Torsional levels of methacrolein

Let φ be the C(also bonded to H and H)–C–C–O dihedral angle of methacrolein (SMILES C=C(C)C=O). In cm⁻¹, on 2π-periodic functions,

H = −(d/dφ)F(d/dφ) + V, F = 2.24 + 0.01 cos φ + 0.22 cos 2φ,
V = 1799 + 424 cos φ − 1199 cos 2φ + 196 cos 3φ + 20 cos 4φ.

V was fitted to MP2/def2-TZVP energies along a relaxed scan (rms error 5 cm⁻¹), and F to the inverse reduced moment of inertia; the rounded numbers define H. Let E₀ < E₁ < … be the levels whose states are even in φ. Bound the ground level E₀ and the spacings above it, and find what they prove about the shape of methacrolein. All claims are about this model, not about experiment.

Bounds, including derived ones, the tabulated min U and any figure marked "at least", are rounded outwards (lower ones down, upper ones up). Percentages come from the printed numbers.

Between 0° and 180°, V peaks at 92° (3020.6). The well at 0° has V = 1240.00 and V″ = 2288.0, so its harmonic quantum is √(2·2.4700·2288.0) = 106.31 and its harmonic ground level 1293.16. The well at 180° has V = 0.00 and V″ = 6664.0, so its harmonic quantum is √(2·2.4500·6664.0) = 180.70 and its harmonic ground level 90.35.

For any S(φ), Barta's inequality with exp S gives E₀ ≥ min U, where U = V − (FS′)′ − FS′². A cosine series S makes U a polynomial in cos φ, whose minimum is checked by Sturm's theorem.

S = −36.43 cos φ gives U ≈ 385.591 + 343.086 cos φ + 141.052 cos 2φ + 187.296 cos 3φ + 92.993 cos 4φ, with the minima 243 at 65° and 89.175 at 173°.

S = −37.279 cos φ − 0.21 cos 2φ gives a U with the minima 89.401 at 66° and 89.203 at 173°.

S = −37.273873 cos φ + 0.385632 cos 2φ + 0.261669 cos 3φ gives a U with the minima 89.330439 at 90°, 89.330383 at 169° and 89.330381 at 180°.

cosines in S | best min U found | distance to the upper bound 89.330857, relative to the zero-point energy 89.3 | time
1 | 89.17 | 0.18% | 80 ms
2 | 89.20 | 0.15% | 100 ms
3 | 89.33038 | 0.00053% | 300 ms

Excited levels need another argument. Keep cos mφ for m ≤ M. Within the omitted waves H ≥ 2.01m², and only the first 4 of them couple back, so a finite matrix bounds every level from below. That floor passes E₄ only from m ≈ √(1293/2.01) = 25.4. The upper ends are Ritz values, and the results after this table use M = 42. Rows that would repeat the one above are left out.

M | E₀ | E₄ | time
6 | [−296, 164] | [243, 2288] | 7 ms
12 | [−45, 93] | [514, 1513] | 10 ms
18 | [89.23, 89.36] | [862, 1293] | 20 ms
24 | [89.330810, 89.330885] | [1136, 1293] | 20 ms
30 | [89.330856, 89.330857] | [1292.948429, 1292.948430] | 30 ms

In this table Barta's bound with 3 cosines is passed at M = 24. The lowest harmonic level, 90.35, is too high by at least 1.0.

With E₁ in [440.9461, 440.9462], the spacing E₁ − E₀ is 351.61 to 351.62. The same truncation works in the other sector, where the bounds are subtracted before rounding. Among sin mφ, the lowest level is 177.45 to 177.46 above E₀. E₀ is about 2931.3 below the lowest peak, at 92°.

Which levels belong to the well at 0°? A Ritz vector's residual, over the certified distance to the neighbouring levels, bounds the error in any probability (Davis–Kahan), here by 3×10⁻⁶. The weights from 0° to 92°, with its symmetric images, are:

level | energy | weight
E₀ | [89.330856, 89.330857] | ≤ 0.001
E₁ | [440.9461, 440.9462] | ≤ 0.001
E₂ | [779.1217, 779.1218] | ≤ 0.001
E₃ | [1103.3435, 1103.3436] | ≤ 0.001
E₄ | [1292.948429, 1292.948430] | ≥ 0.999

So E₄ is the first of these levels to lie mostly in that range, and it is below the well's rim, 3020.6. That conformer of methacrolein is 1203.6 to 1203.7 cm⁻¹ above the ground level. Against the well at 180°, the minima alone would say 1240.00, and the harmonic levels 1202.81.

Gaps and ratios use the printed bounds unless stated. Intermediate decimals and uncertified values are each rounded from full precision.